The monomer–dimer gas on the edge-decorated triangular lattice with two types of bond

The infinite edge-decorated triangular lattice has sites A, B, C and D in each cell (r₁,r₂). With a bare letter meaning cell 0, the bonds of type 1 are the translates of A–B, A–B(−1,0), B–C and B–C(1,−1); those of type 2 are the translates of B–D and B–D(0,−1). Dimers cover bonds, no two sharing a site, with activity 2z on type 1 and z on type 2, where z = 1/4. Bound the pressure p = lim (ln Z)/N per site.

Bounds are rounded outwards (lower ones down, upper ones up). Gaps and percentages come from the printed numbers.

By Heilmann–Lieb the matching polynomial's roots are real, with squares x ≤ 4×9 = 36, as a path continues along bonds of total weight at most 9. So p is the mean of g(x) = ½ ln(1 + (1/4)x), whose derivatives alternate in sign. By Godsil, ⟨xᵏ⟩ counts closed walks of length 2k on the tree of self-avoiding paths, each outward step weighted by its activity over z.

From A or C, the paths of 1, 2, … steps weigh 4, 32, 56, 456, 808, and the closed walks of 2, 4, … steps 4, 4² + 2×2×8 = 48, 4³ + 2×4×32 + 2×2×8² + 56 = 632, then 8816 and 127768.
From B, the paths of 1, 2, … steps weigh 10, 18, 146, 258, 2098, and the closed walks of 2, 4, … steps 10, 10² + 4×2×2 + 2×1 = 118, 10³ + 2×10×18 + 4×2×2² + 2×1² + 146 = 1540, then 21382 and 309100.
From D, the paths of 1, 2, … steps weigh 2, 18, 34, 274, 482, and the closed walks of 2, 4, … steps 2, 2² + 2×9 = 22, 2³ + 2×2×18 + 2×9² + 34 = 276, then 3750 and 53564.
With two rings of 6 bonds per cell, of total weight 32, the mean first departs from that on the tree of all non-reversing paths at k = 6: 2297774 − 12×32/4 = 2297678.

For k = 0, 1, …, the moments mₖ = ⟨xᵏ⟩ begin 1, 5, 59, 770, 10691, 154550, 2297678, 34867460. The means of (36 − x)xᵏ begin 31, 121, 1354, 17029, 230326, 3266122.

A Gauss, Radau or Lobatto rule replaces the spectrum by a few weighted nodes with the same moments up to order K, fixing none, one or both ends of x's range as nodes. The others are the roots of a polynomial that is orthogonal under the weight which vanishes at those ends. The rule integrates a Hermite interpolant of g, whose remainder has one sign, so rules with a node at 0 give lower bounds and the others upper bounds.
K = 1: Lobatto gives (31/36) g(0) + (5/36) g(36), so p ≥ 0.159.
   Gauss gives g(5), so p ≤ 0.406.
K = 2: Radau gives (34/59) g(0) + (25/59) g(59/5), so p ≥ 0.291.
   Radau gives (961/995) g(121/31) + (34/995) g(36) ≈ 0.3289 + 0.0393, so p ≤ 0.369.
K = 3: Lobatto gives 0.56075 g(0) + 0.43584 g(1354/121) + (41/12008) g(36) ≈ 0 + 0.2908 + 0.0039, so p ≥ 0.294.
   Gauss, from the roots of 34x² − 475x + 369, gives 0.66115 g(0.8256) + 0.33885 g(13.14) ≈ 0.062 + 0.247, so p ≤ 0.309.
K = 4: Radau, from the roots of 123x² − 2675x + 12623, gives 0.5153 g(0) + 0.27653 g(6.9221) + 0.20814 g(14.826) ≈ 0 + 0.13889 + 0.16120, so p ≥ 0.3000.
   Radau, from the roots of 9111x² − 121355x + 75731, gives 0.6399 g(0.6564) + 0.35921 g(12.663) + 0.0008656 g(36) ≈ 0.0486 + 0.2563 + 0.0010, so p ≤ 0.3059.
K = 5: Lobatto, from the roots of 75731x² − 1604060x + 7291521, gives 0.5123 g(0) + 0.26469 g(6.6059) + 0.22290 g(14.575) + 7.626×10⁻⁵ g(36) ≈ 0 + 0.12905 + 0.17113 + 0.00009, so p ≥ 0.30027.
   Gauss, from the roots of 1301x³ − 30707x² + 167226x − 26187, gives 0.54999 g(0.16134) + 0.276115 g(8.16833) + 0.1738934 g(15.27294) ≈ 0.010874 + 0.153595 + 0.136716, so p ≤ 0.30119.

Gaps are relative to the last row's midpoint, p ≈ 0.301, and K = 9 is skipped.
K | p ≥ | p ≤ | gap/p
6 | 0.30058 | 0.30100 | 0.14%
7 | 0.300594 | 0.300657 | 0.021%
8 | 0.300614 | 0.300643 | 0.0096%
10 | 0.3006163 | 0.3006183 | 0.00066%
11 | 0.30061636 | 0.30061665 | 9.6×10⁻⁵%
These rules and 11 exact moments took 0.1 s. The Mayer series begins 5/8 − 59/64 + 385/192 − 10691/2048 ≈ −3.512, with growing terms. At K = 8, knowing only x ≤ 72 gives p ≤ 0.300650, and having no ceiling p ≤ 0.300657, which multiply the gap by 1.2 and 1.5.

The covered share of the sites is ρ = ⟨zx/(1 + zx)⟩. Its derivatives in x alternate too, and the rules without the top node are Padé approximants. These are the first few.
ρ ≤ 5z/(1 + 5z) ≤ 0.5556
ρ ≥ 25z/(5 + 59z) ≥ 0.3164
ρ ≤ (170z + 369z²)/(34 + 475z + 369z²) ≤ 0.3730
ρ ≥ (615z + 6118z²)/(123 + 2675z + 12623z²) ≥ 0.3391
ρ ≤ (6505z + 76776z² + 26187z³)/(1301 + 30707z + 167226z² + 26187z³) ≤ 0.3445
K = 11 gives 0.3413176 ≤ ρ ≤ 0.3413203. The Bethe approximation, which ignores rings, gives p ≈ 0.3006146, and that lies 0.00058% of p below the lower bound.